Which excitation classes a density-matrix bound needs: the dicyanamide ion (C₂N₃⁻) with C1–N2 and C2–N2 at 1.5 Å, (8e, 8o)

The model geometry is planar C2v, with these bond lengths in Å: C1–N1, C2–N3 1.16; C1–N2, C2–N2 1.26. Angles: N1–C1–N2 180°, N2–C2–N3 180°, C2–N2–C1 141°. From there C1–N2 and C2–N2 are set to 1.5 Å, the pieces moving rigidly. H is the Coulomb Hamiltonian of 8 electrons in the 8 natural orbitals of a ¹A₁ CASSCF/cc-pVDZ solution, with 13 inner orbitals (6 a₁, 1 a₂, 1 b₁, 5 b₂) kept full. This finite model is defined by its integrals in double precision, and its lower bounds say nothing about the continuum.

Orbitals (C2v labels; main atomic weights; outer means beyond the valence shells):
1 (a₁): σ(C1–N2, C2–N2); N2 2s 68%, C 2p 16%
2 (b₂): σ(C1–N2, C2–N2); N2 2p 47%, C 2p 31%
3 (b₁): π on N2; N2 2p 83%
4 (a₁): mixed; N2 2p 67%, C 2p 17%
5 (a₁): σ*(C1–N2, C2–N2); C 2s 26%, C 2p 23%, N2 2s 22%
6 (b₁): partly outer N2 p
7 (b₂): σ*(C1–N2, C2–N2); N2 2p 49%, C 2s 30%
8 (a₁): partly outer

The determinant Φ with occupations |22220000⟩ lies at −239.0295 hartree. E is H's lowest singlet eigenvalue, in millihartree (mEh) from there, and −E will be called the correlation energy. If operators are sorted by whether each index is filled or empty in Φ, which classes tighten the lower bound?

Energy bounds are rounded outwards (lower ones down, upper ones up). The gaps and percentages that follow come from the printed numbers.

⟨H⟩ is linear in the one- and two-electron density matrices (the moments), so its minimum under conditions that every state obeys is a lower bound, here certified in interval arithmetic. The minimizing moments are called the optimum. With annihilators a, occupations n = a†a and their total N, ⟨B†B⟩ ≥ 0 for any linear combination B of monomials aa (D), a†a† (Q) or a†a (G). For aaa (T1) or a†aa (T2), the three-electron terms cancel in ⟨B†B + BB†⟩ ≥ 0. The moments are spin-invariant, and obey the sum rules ⟨X(N − 8)⟩ = ⟨XS_z⟩ = 0 for X = 1 or a†a.

Full CI (492 ¹A₁ functions) gives a state Ψ with the leading weights |22220000⟩ 0.945, |21211010⟩ 0.0061, |22020200⟩ 0.0052, |22111100⟩ 0.0051, |21120110⟩ 0.0051, |22202000⟩ 0.0051 and occupations 1.981, 1.972, 1.967, 1.966, 0.036, 0.030, 0.026, 0.022. Ψ proves E ≤ −122.760 and is numerically exact, so a lower bound's gap to that is its own slack. DQG gives E ≥ −136.83 in 0.2 s, a gap of 14.07 mEh, or 11% of the correlation energy.

Write o for an annihilator on the filled orbitals 1, 2, 3 and 4, and v for one on the empty 5, 6, 7 and 8. The column Φ has ⟨B†B⟩, or ⟨B†B + BB†⟩, in Φ for a monomial B on distinct spin orbitals. Moments are uncertified. Barring one class of monomials from the B of DQG gives:
class | monomials | Φ | E ≥ without it | factor on the gap
oo (D) | C(8,2) = 28 | 1 | −140.93 | ×1.29
ov (D) | 8×8 = 64 | 0 | −138.10 | ×1.09
vv (D) | C(8,2) = 28 | 0 | −141.23 | ×1.31
o†o† (Q) | C(8,2) = 28 | 0 | −142.9 | ×1.43
o†v† (Q) | 8×8 = 64 | 0 | −138.85 | ×1.14
v†v† (Q) | C(8,2) = 28 | 1 | −142.65 | ×1.41
o†o (G) | 8×8 = 64 | 0 | −154.6 | ×2.26
o†v (G) | 8×8 = 64 | 0 | −915 | ×56.3
v†o (G) | 8×8 = 64 | 1 | −900 | ×55.2
v†v (G) | 8×8 = 64 | 0 | −158.3 | ×2.53

Without vv, the optimum violates D, for example on orbitals 4 [mixed], 5 [σ*(C1–N2, C2–N2)] and 8 [partly outer]. Take B₁ = a₄↓a₄↑, B₂ = a₅↓a₅↑ and B₃ = a₈↓a₈↑.
rounded mean of | Ψ | optimum
B₁†B₁ = n₄↑n₄↓ | 0.974 | 0.972
B₂†B₂ = n₅↑n₅↓ | 0.010 | 0.009
B₃†B₃ = n₈↑n₈↓ | 0.005 | 0.005
B₁†B₂ = a†₄↑a†₄↓a₅↓a₅↑ | −0.072 | −0.084
B₁†B₃ = a†₄↑a†₄↓a₈↓a₈↑ | −0.028 | −0.041
B₂†B₃ = a†₅↑a†₅↓a₈↓a₈↑ | 0.002 | −0.008
For B = B₁ + 5B₂ + 5B₃, the last column gives ⟨B†B⟩ = 0.972 + 25×0.009 + 25×0.005 − 10×0.084 − 10×0.041 − 50×0.008 = −0.328, against 0.449 in Ψ.

Without o†o†, the optimum violates Q, for example on orbitals 3 [π on N2], 4 [mixed] and 6 [partly outer N2 p]. Take B₁ = a†₆↑a†₆↓, B₂ = a†₃↑a†₃↓ and B₃ = a†₄↑a†₄↓.
rounded mean of | Ψ | optimum
B₁†B₁ = (1−n₆↑)(1−n₆↓) = 1 − n₆↑ − n₆↓ + n₆↑n₆↓ | 0.9757 | 0.9736
B₂†B₂ = (1−n₃↑)(1−n₃↓) = 1 − n₃↑ − n₃↓ + n₃↑n₃↓ | 0.0075 | 0.0062
B₃†B₃ = (1−n₄↑)(1−n₄↓) = 1 − n₄↑ − n₄↓ + n₄↑n₄↓ | 0.0072 | 0.0042
B₁†B₂ = a₆↓a₆↑a†₃↑a†₃↓ = a†₃↑a†₃↓a₆↓a₆↑ | −0.0742 | −0.0857
B₁†B₃ = a₆↓a₆↑a†₄↑a†₄↓ = a†₄↑a†₄↓a₆↓a₆↑ | −0.0068 | −0.0259
B₂†B₃ = a₃↓a₃↑a†₄↑a†₄↓ = a†₄↑a†₄↓a₃↓a₃↑ | 0.0030 | −0.0049
For B = B₁ + 6B₂ + 4B₃, the last column gives ⟨B†B⟩ = 0.9736 + 36×0.0062 + 16×0.0042 − 12×0.0857 − 8×0.0259 − 48×0.0049 = −0.2068, against 0.5601 in Ψ.

Without o†v, the optimum violates G, for example on orbitals 2 [σ(C1–N2, C2–N2)], 3 [π on N2], 6 [partly outer N2 p] and 7 [σ*(C1–N2, C2–N2)]. Take B₁ = a†₆↓a₃↓, B₂ = a†₇↑a₂↑ and B₃ = a†₃↑a₆↑.
rounded mean of | Ψ | optimum
B₁†B₁ = n₃↓(1−n₆↓) = n₃↓ − n₃↓n₆↓ | 0.982 | 0.892
B₂†B₂ = n₂↑(1−n₇↑) = n₂↑ − n₂↑n₇↑ | 0.983 | 0.889
B₃†B₃ = (1−n₃↑)n₆↑ = n₆↑ − n₃↑n₆↑ | 0.014 | 0.108
B₁†B₂ = a†₃↓a₆↓a†₇↑a₂↑ = −a†₃↓a†₇↑a₆↓a₂↑ | 0.008 | −0.001
B₁†B₃ = a†₃↓a₆↓a†₃↑a₆↑ = a†₃↑a†₃↓a₆↓a₆↑ | −0.074 | −0.310
B₂†B₃ = a†₂↑a₇↑a†₃↑a₆↑ = −a†₂↑a†₃↑a₇↑a₆↑ | −0.029 | −0.307
For B = B₁ + B₂ + 3B₃, the last column gives ⟨B†B⟩ = 0.892 + 0.889 + 9×0.108 − 2×0.001 − 6×0.310 − 6×0.307 = −0.951, against 1.489 in Ψ.

Now add one three-index class to DQG. An eigenvalue is the least value of a condition's mean square over B with coefficients of norm 1, here at the DQG optimum (– if above −10⁻⁵).
class | monomials | Φ | eigenvalue | E ≥ | gap closed
ooo (T1) | C(8,3) = 56 | 1 | – | −136.83 | 0%
oov (T1) | C(8,2)×8 = 224 | 0 | −0.0058 | −133.72 | 22%
ovv (T1) | 8×C(8,2) = 224 | 0 | −0.0058 | −133.25 | 25%
vvv (T1) | C(8,3) = 56 | 1 | – | −136.83 | 0%
o†oo (T2) | 8×C(8,2) = 224 | 0 | −0.00072 | −136.81 | 0.1%
o†ov (T2) | 8×8×8 = 512 | 0 | −0.0049 | −133.28 | 25%
o†vv (T2) | 8×C(8,2) = 224 | 1 | – | −136.83 | 0%
v†oo (T2) | 8×C(8,2) = 224 | 1 | – | −136.83 | 0%
v†ov (T2) | 8×8×8 = 512 | 0 | −0.0060 | −134.32 | 18%
v†vv (T2) | 8×C(8,2) = 224 | 0 | −0.0019 | −136.77 | 0.4%

Within ovv, the DQG optimum violates T1, for example on orbitals 1 [σ(C1–N2, C2–N2)], 4 [mixed], 7 [σ*(C1–N2, C2–N2)] and 8 [partly outer]. Take B₁ = a₈↓a₈↑a₄↑, B₂ = a₇↓a₇↑a₁↑ and B₃ = a₈↓a₈↑a₁↑, with {B₁†, B₂} = 0 (braces are anticommutators).
rounded mean of | Ψ | DQG
{B₁†, B₁} = n₄↑n₈↑n₈↓ + (1−n₄↑)(1−n₈↑)(1−n₈↓) = 1 − n₄↑ − n₈↑ − n₈↓ + n₄↑n₈↑ + n₄↑n₈↓ + n₈↑n₈↓ | 0.0148 | 0.0145
{B₂†, B₂} = n₁↑n₇↑n₇↓ + (1−n₁↑)(1−n₇↑)(1−n₇↓) | 0.0102 | 0.0087
{B₃†, B₃} = n₁↑n₈↑n₈↓ + (1−n₁↑)(1−n₈↑)(1−n₈↓) | 0.0050 | 0.0029
{B₁†, B₃} = [n₈↑n₈↓ − (1−n₈↑)(1−n₈↓)]a†₄↑a₁↑ = −(1 − n₈↑ − n₈↓)a†₄↑a₁↑ | 0.0063 | 0.0065
{B₂†, B₃} = [n₁↑ + (1−n₁↑)]a†₇↑a†₇↓a₈↓a₈↑ = a†₇↑a†₇↓a₈↓a₈↑ | 0.0025 | 0.0051
For B = B₁ + B₂ − 2B₃, the last column gives ⟨B†B + BB†⟩ = 0.0145 + 0.0087 + 4×0.0029 − 4×0.0065 − 4×0.0051 = −0.0116, against 0.0098 in Ψ. Alone, this 3×3 block gives E ≥ −136.71, closing 0.9% of the gap.

Two classes in the same B also bring their cross terms. The best six of the 21 pairs within T1 or T2:
pair | their separate shares | E ≥ | gap closed
o†ov with v†oo | 25% and 0% | −129.92 | 49%
o†ov with v†vv | 25% and 0.4% | −130.57 | 44%
o†oo with v†ov | 0.1% and 18% | −130.60 | 44%
ovv with ooo | 25% and 0% | −130.64 | 44%
o†vv with v†ov | 0% and 18% | −131.36 | 39%
oov with ovv | 22% and 25% | −131.39 | 39%

Across o†ov and v†oo, the DQG optimum violates T2, for example on orbitals 1, 2 [σ(C1–N2, C2–N2)] and 7 [σ*(C1–N2, C2–N2)]. Take B₁ = a†₇↓a₂↑a₁↓ and B₂ = a†₁↑a₇↑a₂↑.
rounded mean of | Ψ | DQG
{B₁†, B₁} = n₁↓n₂↑(1−n₇↓) + (1−n₁↓)(1−n₂↑)n₇↓ = n₇↓ + n₁↓n₂↑ − n₁↓n₇↓ − n₂↑n₇↓ | 0.9714 | 0.9763
{B₂†, B₂} = (1−n₁↑)n₂↑n₇↑ + n₁↑(1−n₂↑)(1−n₇↑) | 0.0051 | 0.0034
{B₁†, B₂} = −[n₂↑ + (1−n₂↑)]a†₁↑a†₁↓a₇↓a₇↑ = −a†₁↑a†₁↓a₇↓a₇↑ | 0.0266 | 0.0709
In the last column the cross term's size exceeds the Cauchy–Schwarz limit √(0.9763×0.0034) = 0.0576. For B = B₁ − 11B₂, ⟨B†B + BB†⟩ = 0.9763 + 121×0.0034 − 22×0.0709 = −0.1721, against 1.0033 in Ψ. Alone, this 2×2 block gives E ≥ −136.74, closing 0.6% of the gap.

Across o†ov and v†vv, the DQG optimum violates T2, for example on orbitals 1 [σ(C1–N2, C2–N2)], 3 [π on N2], 6 [partly outer N2 p], 7 [σ*(C1–N2, C2–N2)] and 8 [partly outer]. Take B₁ = a†₆↓a₈↑a₇↓ and B₂ = a†₃↓a₇↓a₁↑.
rounded mean of | Ψ | DQG
{B₁†, B₁} = (1−n₆↓)n₇↓n₈↑ + n₆↓(1−n₇↓)(1−n₈↑) = n₆↓ − n₆↓n₇↓ − n₆↓n₈↑ + n₇↓n₈↑ | 0.0128 | 0.0136
{B₂†, B₂} = n₁↑(1−n₃↓)n₇↓ + (1−n₁↑)n₃↓(1−n₇↓) | 0.0062 | 0.0011
{B₁†, B₂} = −[n₇↓ + (1−n₇↓)]a†₃↓a†₈↑a₆↓a₁↑ = −a†₃↓a†₈↑a₆↓a₁↑ | −0.0055 | −0.0054
In the last column the cross term's size exceeds the Cauchy–Schwarz limit √(0.0136×0.0011) = 0.0039. For B = B₁ + 2B₂, ⟨B†B + BB†⟩ = 0.0136 + 4×0.0011 − 4×0.0054 = −0.0036, against 0.0156 in Ψ. Alone, this 2×2 block gains next to nothing.

From the best pair, classes are added according to the eigenvalue that they expose at the last optimum.
added | eigenvalue | spin-adapted operators | E ≥ | gap over −E | DQG gap closed | seconds
o†ov, v†oo | −0.0067 | 280 | −129.92 | 5.8% | 49% | 0.5
v†vv | −0.0021 | 368 | −126.20 | 2.8% | 76% | 0.5
v†ov | −0.0013 | 560 | −124.88 | 1.7% | 85% | 1.4
o†oo | −0.00050 | 648 | −123.914 | 0.94% | 92% | 2.0
o†vv | −0.00014 | 736 | −123.316 | 0.45% | 96% | 2.4
ooo, oov, ovv, vvv | not calculated | 960 | −123.316 | 0.45% | 96% | 2.6

With 29% of the operators, o†ov and v†oo bring 51% of what all of T1 and T2 bring.